Ground-state bootstrap of coupled anharmonic modes

On the whole of ℝ², with ħ = 1, H = 0.5p_x² + 0.125p_y² + V and
  V = −0.5x² + x⁴ + y² + 0.1y⁴ − x + 0.25x²y² + 0.25x³.
Bound the ground energy E₀ on both sides.

Bounds, including derived ones, are rounded outwards (lower ones down, upper ones up). Widths, growth factors and percentages come from the printed numbers, and keep two significant digits.

The ground state is invariant under y → −y. The partial derivatives of V are
  V_x = 4x³ + 0.5xy² + 0.75x² − x − 1
  V_y = 0.5x²y + 0.4y³ + 2y
Stationarity, ⟨[H, O]⟩ = 0, gives
  O = xp_x: ⟨p_x²⟩ = 4⟨x⁴⟩ + 0.5⟨x²y²⟩ + 0.75⟨x³⟩ − ⟨x²⟩ − ⟨x⟩
  O = yp_y: ⟨p_y²⟩ = 2⟨x²y²⟩ + 1.6⟨y⁴⟩ + 8⟨y²⟩
  O = p_x: 4⟨x³⟩ + 0.5⟨xy²⟩ + 0.75⟨x²⟩ − ⟨x⟩ − 1 = 0
So E₀ = ⟨ε⟩, with ε = 3x⁴ + 0.75x²y² + 0.3y⁴ + 0.625x³ − x² + 2y² − 1.5x.

Every state has ⟨O†O⟩ ≥ 0, and the ground state also has ⟨O†[H, O]⟩ ≥ 0, as O cannot lower its energy. For O = ∂_x + W, with a polynomial W, these are ⟨P⟩ ≥ 0 and ⟨N⟩ ≥ 0, where
  P = xV_x + W² − W_x, N = ½V_xx − 2WV_x + 0.5W_x² + 0.125W_y², and likewise in the other variables, with their own ⟨p²⟩ from above as the first term of P.

From below:
  O = ∂_x − 0.5 + 0.9x + 0.7x² + 0.1y²: P₁ = 4.49x⁴ + 0.64x²y² + 0.01y⁴ + 2.01x³ + 0.18xy² − 0.89x² − 0.1y² − 3.3x − 0.65
  O = ∂_y + 3y: P₂ = 2x²y² + 1.6y⁴ + 17y² − 3
  ε − 0.5P₁ − 0.125P₂ = 0.755x⁴ + 0.18x²y² + 0.095y⁴ − 0.38x³ − 0.09xy² − 0.555x² − 0.075y² + 0.15x + 0.7
This equals 0.57 + vᵀGv, where the positive pivots of G's Gaussian elimination show that it is a sum of squares:
  v = (y², x², x, 1), G = [0.095, 0.09, −0.045, −0.0375; 0.09, 0.755, −0.19, −0.31; −0.045, −0.19, 0.065, 0.075; −0.0375, −0.31, 0.075, 0.13], pivots ≈ 0.095, 0.67, 0.011, 0.0018
Hence E₀ ≥ 0.57.

From above:
  O = ∂_x + 2.5x: N₃ = −20x⁴ − 2.5x²y² − 3.75x³ + 11x² + 0.25y² + 5.75x + 2.625
  O = ∂_y + 3.2y: N₄ = −3.2x²y² − 2.56y⁴ + 0.25x² − 12.2y² + 2.28
  −ε − 0.22N₃ − 0.15N₄ − 0.24V_x = 1.4x⁴ + 0.28x²y² + 0.084y⁴ − 0.76x³ − 0.12xy² − 1.6375x² − 0.225y² + 0.475x − 0.6795
This equals −1.26 + vᵀGv:
  v = (y², x², x, 1), G = [0.084, 0.14, −0.06, −0.1125; 0.14, 1.4, −0.38, −0.88; −0.06, −0.38, 0.1225, 0.2375; −0.1125, −0.88, 0.2375, 0.5805], pivots ≈ 0.084, 1.2, 0.012, 0.012
Hence E₀ ≤ 1.26.

Give weight 1 to x and y and weight 2 to each momentum. Both conditions, for all O up to a total weight, and stationarity, for products of two such O, form a semidefinite program in the moments. Its least and greatest ⟨H⟩ bound E₀, and its duals are checked exactly. The width between the bounds is relative to the zero-point energy, E₀ − min V ≈ 1.38.

constraints | free moments | lower | upper | width | seconds
⟨V⟩ with position moments only | 8 | −0.6193 | none | — | 0.02
weight 2, without ⟨O†[H, O]⟩ ≥ 0 | 7 | 0.58 | none | — | 0.03
weight 2 (8 operators) | 10 | 0.58 | 1.21 | 0.46 | 0.04
weight 3 (16 operators) | 20 | 0.7552 | 0.788 | 0.024 | 0.08
weight 4 (30 operators) | 30 | 0.762250 | 0.76293 | 4.9×10⁻⁴ | 0.2
weight 5 (50 operators) | 48 | 0.76229565 | 0.7622972 | 1.1×10⁻⁶ | 0.8
weight 6 (80 operators) | 65 | 0.76229578 | 0.76229579 | 7.2×10⁻⁹ | 3

Trial states give E₀ ≤ 0.76243 (Hartree product) and E₀ ≤ 0.76229579 (44 oscillator states a variable). The bootstrap's upper bound passes the first at weight 5.

With constraints left out at weight 4, each bound's distance from the opposite end of the best interval, [0.76229578, 0.76229579], grows by the factor in brackets:

restriction | lower | upper
no O above weight 2 mixes variables | 0.76206 (×5.1) | 0.7642 (×3.0)
⟨O†O⟩ only without momenta | 0.62 (×3100) | 0.88 (×190)
⟨O†[H, O]⟩ ≥ 0 only to weight 3, stationarity kept | 0.7599 (×52) | 0.787 (×39)
no O of weight 4 acts on x | 0.7552 (×150) | 0.788 (×41)
no O of weight 4 acts on y | 0.762213 (×1.8) | 0.7668 (×7.1)

The same constraints bound other means. The further columns are uncertified.

mean of | certified at weight 4 | a loose optimum at weight 2, without ⟨O†[H, O]⟩ ≥ 0 | Hartree product state
x | [0.3067, 0.3078] | 0.15 | 0.31
x² | [0.37844, 0.37921] | 0.46 | 0.38
y² | [0.16213, 0.16216] | 0.17 | 0.16
x²y² | [0.06031, 0.06044] | 0.076 | 0.061
x⁴ | [0.35074, 0.35142] | 0.25 | 0.35
p_x² | [0.9348, 0.9365] | 0.57 | 0.93

The variance of x is at least 0.283, so the dipole sum rule makes its polarizability at least 4 × 0.283² ≥ 0.320. A Gaussian with variances 0.26 and 0.16, centred at (0.29, 0), gives E₀ ≤ 0.7992, above the best upper bound by 2.7% of the zero-point energy. The harmonic approximation min V + ½Σω, with min V ≈ −0.619 and ω ≈ 0.75, 2.41, gives 0.961, which is provably too high.